Testing a 2-RDM bound against second-order perturbation theory: 6 electrons in 5 orbitals of ethenethiol with its H4–C1–C2–S dihedral at 55°

Ethenethiol (C₂H₄S, SMILES C=CS, with its heavy atoms numbered from the left), turned about its C1–C2 bond so that the dihedral H4–C1–C2–S is 55° (from 0°). Bond lengths in Å: C1–C2 1.32; C2–S 1.75. We keep 6 electrons in 5 localized RHF/def2-SVP orbitals, and freeze the other 26. Filled in the mean field: 1 = σ(C2–S), 2 = p(S), 3 = π(C1–C2). Empty: 4 = π*(C1–C2), 5 = σ*(C2–S).

H = Σ h_pq E_pq + ½ Σ (pq|rs)(E_pq E_rs − δ_qr E_ps), where E_pq = a_p†a_q + b_p†b_q, and a and b annihilate up and down electrons. Our bounds are for this finite model, defined by these rounded integrals, with h_pq = h_qp, (pq|rs) = (qp|rs) = (rs|pq) and all others zero. Repulsion integrals under 5 were replaced by their mean field. All energies are in millihartree.
h11 = −2831, h22 = −2066, h33 = −1958, h44 = −1768, h55 = −1975, h12 = 31, h13 = 63, h14 = −22, h15 = −90, h23 = −129, h24 = 21, h34 = 258, h45 = 40
(11|11) = 640, (11|22) = 399, (11|33) = 344, (11|44) = 384, (11|55) = 543, (22|22) = 456, (22|33) = 229, (22|44) = 252, (22|55) = 380, (33|33) = 449, (33|44) = 455, (33|55) = 338, (44|44) = 488, (44|55) = 382, (55|55) = 518
(12|12) = 29, (13|13) = 14, (14|14) = 18, (15|15) = 129, (23|23) = 7, (24|24) = 22, (25|25) = 20, (34|34) = 130, (35|35) = 10, (45|45) = 20
(11|12) = −6, (11|13) = −5, (11|14) = 11, (11|15) = 45, (11|23) = 32, (11|24) = −5, (11|34) = −98, (11|45) = 6, (22|12) = −5, (22|14) = 6, (22|15) = −63, (22|23) = 10, (22|24) = 46, (22|34) = −41, (22|45) = 5, (33|12) = −5, (33|13) = −6, (33|15) = 81, (33|24) = −46, (33|34) = 6, (44|12) = −7, (44|13) = −6, (44|15) = 96, (44|23) = 6, (44|24) = −47, (44|34) = −16, (44|45) = 5, (55|14) = 6, (55|15) = 54, (55|23) = 24, (55|34) = −96
(12|13) = 13, (12|14) = −9, (12|25) = −18, (12|35) = 5, (12|45) = −13, (13|14) = −14, (13|35) = 10, (13|45) = −14, (14|35) = −12, (14|45) = 17, (15|23) = 9, (15|24) = −35, (15|34) = −40, (23|34) = −27, (35|45) = −13

To see why a bound on the energy E of the lowest singlet is loose, we weaken the correlation. Let F = Σ ε_p n_p, where ε is the diagonal of the Fock matrix, and replace H by F + λ(H − F). Does the bound get the energy right to second order in λ, and which conditions make it do so? The variational 2-RDM (two-electron reduced density matrix) lower bound, or bootstrap, is a semidefinite program. Its unknowns are the one- and two-body moments (expectation values), and it minimizes ⟨H⟩ under conditions that the true state meets. The moments that it finds, the minimizer, need not be those of any state. They can be taken real, and averaged over spin rotations. We start with the sum rules ⟨N⟩ = 6, ⟨E_pq N⟩ = 6⟨E_pq⟩ and ⟨S²⟩ = 0, and with ⟨O†O⟩ ≥ 0 for every O that removes two electrons (the P condition), adds two (Q) or moves one (G). At each step we try further conditions, shortlist them by their results, and from that list keep the cheapest that gains at least nine tenths as much as the best, as λ → 0 when we aim at weak coupling and otherwise at λ = 1. But if we aim at weak coupling and some get the second order right, we keep the cheapest of those.

For orbital 1, say, α1 = a1†a1, β1 = b1†b1, α1′ = 1 − α1, n1 = E11, m1 = 2 − n1, and z1 projects on zero occupation. A configuration lists the number of electrons in each orbital. The upper bound comes from a trial state, here the lowest singlet eigenvector, at −8421.780. Its main configurations, with their weights rounded down, are 22200 94.5%, 22020 3.8%, 02202 0.62%, 12111 0.26%, 11211 0.23%, 21120 0.09%. Numbers are computed in floating point unless they are called proved. Proved bounds are rounded outwards. Unproved energies and gains can be off by 1 in their last digit, as we round them so that they add up. Working uses the printed numbers, an expectation value given without working uses the unrounded moments, and a 0 may be a small number rounded.

The ε_p = h_pp + Σ_i [2(pp|ii) − (pi|pi)], summed over filled i, are −748, −390, −384, 244 and 388. The mean-field determinant has ⟨H⟩ = −8377.
Second-order perturbation theory lowers the energy by λ² times the sum over excitations of a squared matrix element divided by the rise in F. That is 130²/1256 ≈ 13.46 for 33→44, 129²/2272 ≈ 7.32 for 11→55, 4(12² − (−12)·(−40) + 40²)/1764 ≈ 2.87 for 13→45, 4·35²/1770 ≈ 2.77 for 12→45, 22²/1268 ≈ 0.38 for 22→44, 20²/1556 ≈ 0.26 for 22→55, 18²/1984 ≈ 0.16 for 11→44, 10²/1544 ≈ 0.06 for 33→55 and 0.01 for the rest, which add up to 27.29.

At λ = 1, ½ and ¼, the lowest singlet's energy less the determinant's, divided by λ², is −44.780, −33.391 and −29.954. The gaps that P, Q and G leave, divided by λ², are 1.532, 0.832 and 0.706. Their limit as λ → 0 comes from another semidefinite program, for the first- and second-order changes in the moments, and is 0.641. It isn't zero, so P, Q and G get even the second-order energy wrong.

Step 1. We aim at weak coupling, and look at λ = ¼, with the lowest eigenvector there as the trial state. We show a few of the moments, rounded, in units of 10⁻⁶. We mostly pick ones that differ a lot from the trial state's, or that a test below depends on.
moment | meaning | trial state | minimizer
m1 | holes in σ(C2–S) | 698 | 716
z1 | σ(C2–S) empty | 240 | 278
z3 | π(C1–C2) empty | 866 | 887
m1m3 | holes in σ(C2–S) times holes in π(C1–C2) | 110 | 249
m3n5 | holes in π(C1–C2) times electrons in σ*(C2–S) | 122 | 272
n4n5 | electrons in π*(C1–C2) times electrons in σ*(C2–S) | 219 | 391
E51² | a pair from σ(C2–S) to σ*(C2–S) | −30637 | −32287
Against the trial state, the minimizer changes the terms of H that move no electrons by +0.046. Among the others, it saves most on moving a pair from σ(C2–S) to σ*(C2–S) (−0.053), then a pair from π(C1–C2) to π*(C1–C2) (−0.019).
With K = n4 + n5 electrons excited, ⟨K(K − 1)⟩/⟨K⟩ would be 1 for double excitations alone. It is 1.00 in the trial state and 1.16 in the minimizer, whose excitations come in larger bunches.

To leading order, a double excitation's probability is the square of its amplitude, the moment that moves two electrons from given filled to given empty spin orbitals. So the sum of those squares, divided by half the number of excited electrons, should be at most 1 to that order. It is 0.998 in the trial state and 1.025 in the minimizer, which gets more amplitude than it pays for in excited electrons.

To find the numbered tests, we scan thousands of simple inequalities at the minimizer, and pick a few that it breaks, favouring short ones with a large estimated gain.

(1) X = β1′ + α5 − α1′ takes integer values, so X(X − 1) ≥ 0.
⟨½X(X − 1)⟩ = ⟨α1′ − α1′β1′ − α1′α5 + β1′α5⟩ = 358 − 278 − 357 + 271 = −6, which is impossible. The trial state gives 8.7.

Erdahl's T2 condition is ⟨O†O + OO†⟩ ≥ 0 for any sum O of products of a creator followed by two annihilators. The three-body terms cancel.
(2) This tests the amplitude for moving two electrons from σ(C2–S) and π*(C1–C2) to π(C1–C2) and σ*(C2–S) with the T2 operators u = b3†a3a4, v = b3†a1a5 and w = b1†a3a5, writing (u,v) for ⟨u†v + vu†⟩.
(u,u) = ⟨α3β3′α4 + α3′β3α4′⟩ = ⟨α3′ − α3′β3′ − α3′α4 + β3′α4⟩ = 931 − 887 − 931 + 891 = 4
(v,v) = ⟨α1β3′α5 + α1′β3α5′⟩ = ⟨α1′ − α1′β3′ − α1′α5 + β3′α5⟩ = 358 − 70 − 357 + 74 = 5
(w,w) = ⟨β1′α3α5 + β1α3′α5′⟩ = ⟨α3′ − β1′α3′ + β1′α5 − α3′α5⟩ = 931 − 70 + 271 − 62 = 1070
(u,v) = ⟨a1†a5†a4a3⟩ = 0
(u,w) = ⟨−a5†b3†b1a4⟩ = −134
(v,w) = ⟨−a3†b3†b1a1⟩ = −143
For O = 5u + 4v + w, (O,O) = 25(4) + 16(5) + 1070 + 40(0) + 10(−134) + 8(−143) = −1234, which is impossible. The trial state gives 123.

T1 is like T2, but for products of three annihilators. T2′ extends T2 by letting each of its two squares add its own single annihilators, on any of the same orbitals, to O. Braces limit O to some orbitals. Three sets in braces give the orbitals for each of O's three factors. Doublet or quartet limits O to that spin.
A condition's cost is its number of Lagrange multipliers: one for an equation or inequality, and r(r + 1)/2 for each spin block with r rows, which makes 1000 for P, Q and G.
Several candidates are chosen in advance, with each factor on all the filled or all the empty orbitals. They include two blocks of T2′ that we already expect, together, to get the second order right. To search for good orbitals for another condition, we estimate the gains of many choices at the λ that we look at, solve with up to three of the most promising, and list the best at that λ. Other candidates may just take the orbitals of a numbered test. In all we solve with 21 conditions, and list 13.
condition | cost | gap/λ² at 1 | at ½ | at ¼ | as λ → 0
(2) alone | 1 | 1.491 | 0.533 | 0.393 | 0.365
(1) for every choice of orbitals | 20 | 1.532 | 0.826 | 0.685 | 0.613
T2 on {1,5} | 39 | 1.532 | 0.826 | 0.685 | 0.614
T1 on {1,2,3}{1,2,3}{4,5} | 192 | 0.988 | 0.353 | 0.291 | 0.280
T2 on {4,5}†{1,2,3}{1,2,3} | 192 | 1.532 | 0.832 | 0.706 | 0.641
T1 on {1,3,4,5} | 220 | 0.985 | 0.485 | 0.428 | 0.424
T2′ on {1,2,3}†{4,5}{4,5} | 259 | 0.943 | 0.286 | 0.126 | 0.060
quartet T2 on {1,3,4,5} | 300 | 0.651 | 0.197 | 0.115 | 0.103
T2′ on {1,3}†{4,5}{1,4,5} | 321 | 1.368 | 0.600 | 0.452 | 0.392
T2′ on {4,5}†{1,2,3}{1,2,3} | 427 | 1.229 | 0.426 | 0.244 | 0.133
T2′ on {1,2,3}†{4,5}{4,5} plus T2′ on {4,5}†{1,2,3}{1,2,3} | 686 | 0.928 | 0.278 | 0.117 | 0.000
doublet T1 | 820 | 0.247 | 0.045 | 0.010 | 0.000
T2 on {1,2,3}†{1,2,3}{4,5} | 837 | 0.955 | 0.267 | 0.166 | 0.129
The cheapest that gets the second order right, to these digits, is T2′ on {1,2,3}†{4,5}{4,5} plus T2′ on {4,5}†{1,2,3}{1,2,3}. We keep T2′ on {1,2,3}†{4,5}{4,5} plus T2′ on {4,5}†{1,2,3}{1,2,3}.

Step 2. We aim at full strength, and look at λ = 1. The unit is now 10⁻⁴.
moment | meaning | trial state | minimizer
m1n5 | holes in σ(C2–S) times electrons in σ*(C2–S) | 319 | 352
m3n5 | holes in π(C1–C2) times electrons in σ*(C2–S) | 62 | 103
n4n5 | electrons in π*(C1–C2) times electrons in σ*(C2–S) | 76 | 126
E51 | an electron from σ(C2–S) to σ*(C2–S) | −20 | −21
E21² | a pair from σ(C2–S) to p(S) | 31 | 47
Against the trial state, the minimizer changes the terms of H that move no electrons by +2.06. Among the others, it saves most on moving an electron from σ(C2–S) to σ*(C2–S) (−0.57), then a pair from σ(C2–S) to σ*(C2–S) (−0.47), then two electrons from σ(C2–S) and π(C1–C2) to π*(C1–C2) and σ*(C2–S) (−0.37).

(3) This tests the amplitude for moving a pair from σ(C2–S) to p(S) with the T1 operators u = a1b1a5, v = a2b2a5 and w = a1b1a4.
(u,u) = ⟨α1β1α5 + α1′β1′α5′⟩ = ⟨α5 + α1′β1′ − α1′α5 − β1′α5⟩ = 110 + 71 − 97 − 79 = 5
(v,v) = ⟨α2β2α5 + α2′β2′α5′⟩ = ⟨α5 + α2′β2′ − α2′α5 − β2′α5⟩ = 110 + 13 − 15 − 15 = 93
(w,w) = ⟨α1β1α4 + α1′β1′α4′⟩ = ⟨α4 + α1′β1′ − α1′α4 − β1′α4⟩ = 453 + 71 − 26 − 27 = 471
(u,v) = ⟨a2†b2†b1a1⟩ = 23
(u,w) = ⟨a5†a4 − a5†a4α1′ − a5†a4β1′⟩ = −60 − (−9) − (−10) = −41
(v,w) = 0
For O = 11u − 3v + w, (O,O) = 121(5) + 9(93) + 471 − 66(23) + 22(−41) − 6(0) = −507, which is impossible. The trial state gives 491.

We solve with 8 conditions, and list 6.
condition | cost | gap/λ² at 1 | at ½ | at ¼ | as λ → 0
(3) with any coefficients | 6 | 0.894 | 0.257 | 0.110 | 0.000
T1 on {1,2,3}{1,2,3}{4,5} | 192 | 0.740 | 0.188 | 0.079 | 0.000
T2 on {4,5}†{1,2,3}{4,5} | 378 | 0.822 | 0.189 | 0.074 | 0.000
T2 on {1,3,4,5}†{1,4}{1,5} | 484 | 0.715 | 0.200 | 0.084 | 0.000
doublet T1 on {1,5}{1,2,3,4}{2,3,4,5} | 528 | 0.396 | 0.098 | 0.037 | 0.000
T2 on {1,2,3}†{1,2,3}{4,5} | 837 | 0.781 | 0.187 | 0.074 | 0.000
We keep doublet T1 on {1,5}{1,2,3,4}{2,3,4,5}.

Step 3. We aim at full strength, and look at λ = 1.
moment | meaning | trial state | minimizer
m2 | holes in p(S) | 49 | 59
n5 | electrons in σ*(C2–S) | 202 | 214
m2n4 | holes in p(S) times electrons in π*(C1–C2) | 62 | 78
E51 | an electron from σ(C2–S) to σ*(C2–S) | −20 | −22
E51E43 | electrons from σ(C2–S) to σ*(C2–S) and from π(C1–C2) to π*(C1–C2) | 751 | 779
Against the trial state, the minimizer changes the terms of H that move no electrons by +0.99. Among the others, it saves most on moving an electron from σ(C2–S) to σ*(C2–S) (−0.24), then two electrons from σ(C2–S) and π(C1–C2) to π*(C1–C2) and σ*(C2–S) (−0.22), then a pair from p(S) to π*(C1–C2) (−0.18).

We can ask that a few orbitals have a positive reduced density matrix, with only the electron numbers and spins that the other orbitals can complete. Its higher moments are new unknowns, shared with any other condition on those orbitals.
We solve with 6 conditions, and list 5.
condition | cost | gap/λ² at 1 | at ½ | at ¼ | as λ → 0
T1 on {1,2,3}{1,2,3}{4,5} | 192 | 0.393 | 0.095 | 0.036 | 0.000
density matrices of {1,2,3}, {1,2,4}, {1,2,5} and {2,3,4} | 364 | 0.374 | 0.059 | 0.012 | 0.000
T2′ on {1,2,4,5}†{2,4}{3,4} | 819 | 0.377 | 0.076 | 0.028 | 0.000
quartet T2 on {1,3,4,5}†{1,3,4,5}{2,3,4,5} | 820 | 0.225 | 0.035 | 0.007 | 0.000
T2 on {1,2,3}†{1,2,3}{4,5} | 837 | 0.383 | 0.067 | 0.016 | 0.000
We keep quartet T2 on {1,3,4,5}†{1,3,4,5}{2,3,4,5}.

Step 4. We aim at full strength, and look at λ = 1. The unit is now 10⁻⁵.
moment | meaning | trial state | minimizer
m2 | holes in p(S) | 491 | 542
n5 | electrons in σ*(C2–S) | 2023 | 2108
m2n4 | holes in p(S) times electrons in π*(C1–C2) | 616 | 687
E51² | a pair from σ(C2–S) to σ*(C2–S) | −16120 | −16267
E51E42 | electrons from σ(C2–S) to σ*(C2–S) and from p(S) to π*(C1–C2) | 9548 | 9807
Against the trial state, the minimizer changes the terms of H that move no electrons by +0.634. Among the others, it saves most on moving a pair from σ(C2–S) to σ*(C2–S) (−0.190), then two electrons from σ(C2–S) and p(S) to π*(C1–C2) and σ*(C2–S) (−0.181), then two electrons from σ(C2–S) and π(C1–C2) to π*(C1–C2) and σ*(C2–S) (−0.123).

We solve with 5 conditions, and list 3.
condition | cost | gap/λ² at 1 | at ½ | at ¼ | as λ → 0
T1 on {1,2,3}{4,5}{4,5} | 84 | 0.225 | 0.035 | 0.007 | 0.000
all of T1 | 875 | 0.179 | 0.030 | 0.006 | 0.000
T2′ on {1,2,3}†{2,4,5}{3,4,5} | 1549 | 0.154 | 0.017 | 0.003 | 0.000
We keep T2′ on {1,2,3}†{2,4,5}{3,4,5}.

At λ = 1 the gap is now 0.154, and the error in the second-order energy has gone from 0.641 to 0.000. Leaving out each addition in turn would lose 0.000, 0.030, 0.093 and 0.071 at λ = 1. For comparison, P, Q and G would leave 0.247 with all of T1 at a cost of 875, or 0.012 with all of T2′ at a cost of 10455.

For the conditions that we kept, the Lagrange multipliers write H as a constant plus terms with nonnegative expectation values (a sum-of-squares certificate, too long to print). Rounding them and the trial state, checking in exact arithmetic and rounding the result outwards proves −8421.935 ≤ E ≤ −8421.780.
Evaluating the certificate in the trial state shows where the remaining gap is, rounded so as to add up: 0.016 in P, 0.013 in Q, 0.075 in G, 0.002 in T2′ on {1,2,3}†{4,5}{4,5} plus T2′ on {4,5}†{1,2,3}{1,2,3}, 0.007 in doublet T1 on {1,5}{1,2,3,4}{2,3,4,5}, 0.018 in quartet T2 on {1,3,4,5}†{1,3,4,5}{2,3,4,5} and 0.023 in T2′ on {1,2,3}†{2,4,5}{3,4,5}.